Completing the square for a sech-type well on the line

(a) A particle on the line has H = −d²/dx² + V with V = −36 sech²x − sech⁶x (ħ²/2m = 1). E₀ is its lowest energy. Bound E₀ from below by factorizing H, and from above by a trial state.
(b) As in (a), with V = −36 sech²x − 6 sech⁶x.
(c) As in (a), with V = −36 sech²x − 10 sech⁶x.

Bounds are rounded outwards (lower ones down, upper ones up). Gaps, and the percentages by which bounds miss, come from the rounded numbers as printed.

(a) The ground state has no node, so work among even states. Put y = sech²x ∈ (0, 1], so that y′ = −2y tanh x, tanh²x = 1 − y and V = −36y − y³.

For real W(x), integrating ‖ψ′ + Wψ‖² by parts gives H = A†A + U, with A = d/dx + W and U = V + W′ − W². As A†A ≥ 0, E₀ ≥ inf U, and a number lies under U if the difference can be written with no negative term.

With W = a tanh x, U = −a² + (a² + a − 36)y − y³, and inf U is largest near a = 5.60. For W = (28/5) tanh x,
  W′ = 28y/5 and W² = 784/25 − 784y/25
  U = −784/25 + 24y/25 − y³
  U + 157/5 = 1/25 + 24y/25 − y³ = (1 − y)(1/25 + y + y²) ≥ 0
so E₀ ≥ −157/5 = −31.4.

Upper bound. The mean energy of any trial state is at least E₀. The state ψ = (sech x)^a has ⟨yⁿ⁺¹⟩/⟨yⁿ⟩ = 2(a + n)/(2a + 2n + 1), and kinetic energy a²/(2a + 1). So ⟨H⟩ = a²/(2a + 1) − 72a/(2a + 1) − 8a(a + 1)(a + 2)/((2a + 1)(2a + 3)(2a + 5)), which has a minimum near a = 5.68, and a = 23/4 gives E₀ ≤ 529/200 − 828/25 − 6417/7975 < −31.2796.

So −31.4000 ≤ E₀ ≤ −31.2796, a gap of 2.1% of the zero-point energy (5.72). Numerically (uncertified) E₀ ≈ −31.28002. On the same scale the lower bound misses it by 2.1%, and the upper by 0.0073%. In the numerical state, ⟨A†A⟩ makes up 1% of E₀ + 157/5 and ⟨U + 157/5⟩ the other 99%.

(b) Put y = sech²x ∈ (0, 1], so that y′ = −2y tanh x, tanh²x = 1 − y and V = −36y − 6y³.

With W = a tanh x, U = −a² + (a² + a − 36)y − 6y³, and inf U is largest near a = 6.00. For W = 6 tanh x,
  W′ = 6y and W² = 36 − 36y
  U = −36 + 6y − 6y³
  U + 36 = 6y − 6y³ = y(1 − y)(6 + 6y) ≥ 0
so E₀ ≥ −36.

Upper bound. The state ψ = (sech x)^a has ⟨yⁿ⁺¹⟩/⟨yⁿ⟩ = 2(a + n)/(2a + 2n + 1), and kinetic energy a²/(2a + 1). So ⟨H⟩ = a²/(2a + 1) − 72a/(2a + 1) − 48a(a + 1)(a + 2)/((2a + 1)(2a + 3)(2a + 5)), which has a minimum near a = 6.48, and a = 13/2 gives E₀ ≤ 169/56 − 234/7 − 1105/224 = −1131/32 < −35.3437.

So −36.0000 ≤ E₀ ≤ −35.3437, a gap of 9.9% of the zero-point energy (6.66). Numerically (uncertified) E₀ ≈ −35.34470. On the same scale the lower bound misses it by 9.8%, and the upper by 0.015%. In the numerical state, ⟨A†A⟩ makes up 3% of E₀ + 36 and ⟨U + 36⟩ the other 97%.

(c) Put y = sech²x ∈ (0, 1], so that y′ = −2y tanh x, tanh²x = 1 − y and V = −36y − 10y³.

With W = ay tanh x, U = −(2a + 36)y + (3a − a²)y² + (a² − 10)y³, and inf U is largest near a = 6.97. For W = 7y tanh x,
  W′ = 21y² − 14y and W² = 49y² − 49y³
  U = −50y − 28y² + 39y³
  U + 315/8 = 315/8 − 50y − 28y² + 39y³ = 39y(y − 11/12)² + (87/2)(y − 137/144)² + 19/13824 ≥ 0
so E₀ ≥ −315/8 = −39.375.

With W = (a + by) tanh x, U = −a² + (a² − 2ab + a − 2b − 36)y + (2ab − b² + 3b)y² + (b² − 10)y³, and inf U is largest near a = 5.79 and b = 1.55. For W = (23/4 + 19y/12) tanh x,
  W′ = 31y/12 + 19y²/4 and W² = 529/16 − 713y/48 − 2261y²/144 − 361y³/144
  U = −529/16 − 297y/16 + 2945y²/144 − 1079y³/144
  U + 116/3 = (1 − y)[(1079/144)(y − 933/1079)² + 11/6474] ≥ 0
so E₀ ≥ −116/3 > −38.6667.

Upper bound. The state ψ = (sech x)^a has ⟨yⁿ⁺¹⟩/⟨yⁿ⟩ = 2(a + n)/(2a + 2n + 1), and kinetic energy a²/(2a + 1). So ⟨H⟩ = a²/(2a + 1) − 72a/(2a + 1) − 80a(a + 1)(a + 2)/((2a + 1)(2a + 3)(2a + 5)), which has a minimum near a = 7.09, and a = 7 gives E₀ ≤ 49/15 − 168/5 − 2688/323 = −37457/969 < −38.6553.

So −38.6667 ≤ E₀ ≤ −38.6553, a gap of 0.16% of the zero-point energy (7.34). Numerically (uncertified) E₀ ≈ −38.65771. On the same scale the lower bounds −39.3750 and −38.6667 miss it by 9.8% and 0.12%, and the upper by 0.033%. In the numerical state, and for the last W, ⟨A†A⟩ makes up 1% of E₀ + 116/3 and ⟨U + 116/3⟩ the other 99%.